72 electrons in a three-dimensional parabolic dot

N = 72 electrons have H = Σ½(pᵢ² + rᵢ²) + ΣV(rᵢⱼ) on ℝ³, in oscillator units, with V = 0.25/r for each of 2556 pair distances r. This is Hooke's atom with ω = 16 in atomic units. E is the ground-state energy.

Bounds are rounded outwards (lower ones down, upper ones up), and the constants in the Onsager bound in the safe direction. Gaps come from the printed numbers.

Filling shells gives 2 × 1.5 + 6 × 2.5 + 12 × 3.5 + 20 × 4.5 + 30 × 5.5 + 2 × 6.5 = 328 for V = 0, of which 326.5 is internal. Keeping fractions x of the internal kinetic energy and y of the trap leaves 326.5√(xy).

Tangent: convexity in r² gives 1/r ≥ 3/(2 × 3.5) − r²/(2 × 3.5³). Over 2556 pairs that uses 72 × 0.25/3.5³ = 0.41983 of the trap, so E ≥ 1.5 + 326.5√0.58017 + 958.5/3.5, at least 524.04.

Pairs: give them 0.02 of the kinetic energy and 0.43 of the trap, as 0.04p²/72 + 0.43r²/144 + 0.25/r each. Its levels are certified to be at least 0.1102 if even and 0.1103 if odd, and the Young diagram [2³⁶] allows the most even pairs, (2556 − 1224)/2 = 666. So E ≥ 1.5 + 326.5√(0.98 × 0.57) + 666 × 0.1102 + 1890 × 0.1103 ≥ 527.38. Giving them everything, as Hall and Post do, yields 446.33.

Onsager: centre a countercharge 72 on the centre of mass, ρ = 0, filling a ball of radius 3.35. Its potential is at least 108(1 − ρ²/33.6675)/3.35, and its self-energy is 3110.4/3.35. Spreading each electron in a ball of radius 3.35/∛72 costs at most 0.9∛72/3.35. As field energy is positive, ΣV + 0.47879 × ½Σρᵢ² ≥ 0.25 × (1392.716 − 80.472) up to rounding, so E ≥ 1.5 + 326.5√0.52121 + 328.061, at least 565.27.

From above, average the C(42, 2) determinants of least quanta at internal frequency Ω. By relative quanta q, with 1/r in units of √(Ω/2π):
q | pairs | ⟨1/r⟩ | product
0 | 111.675 | 2 | 223.350
1 | 591.211 | 4/3 | 788.281
2 | 242.486 | 7/6 | 282.900
3 | 715.953 | 1 | 715.953
4 | 203.192 | 11/12 | 186.259
5 | 444.153 | 5/6 | 370.128
6 | 92.379 | 25/32 | 72.171
7 | 135.453 | 35/48 | 98.768
8 | 15.517 | 133/192 | 10.749
9 | 3.962 | 21/32 | 2.600
10 | 0.019 | 161/256 | 0.012
The sum is 2751.171, so the energy is 1.5 + 163.25(Ω + 1/Ω) + 274.390√Ω, and Ω = 0.71 gives E ≤ 578.55.

Relative to the shift 578.55 − 328, the gaps are 22% for the tangent, 20% for pairs and 5.3% for Onsager, so 565.27 ≤ E ≤ 578.55.

For other N:
N | free | tangent point | tangent bound | radius | Onsager | Ω | upper
36 | 132 | 3 | 186.80 | 2.9 | 196.49 | 0.78 | 202.02
71 | 321.5 | 3.45 | 512.72 | 3.35 | 552.82 | 0.71 | 565.84
73 | 334.5 | 3.5 | 535.43 | 3.35 | 577.79 | 0.71 | 591.33
144 | 828 | 4.1 | 1514.42 | 3.95 | 1672.66 | 0.63 | 1704.92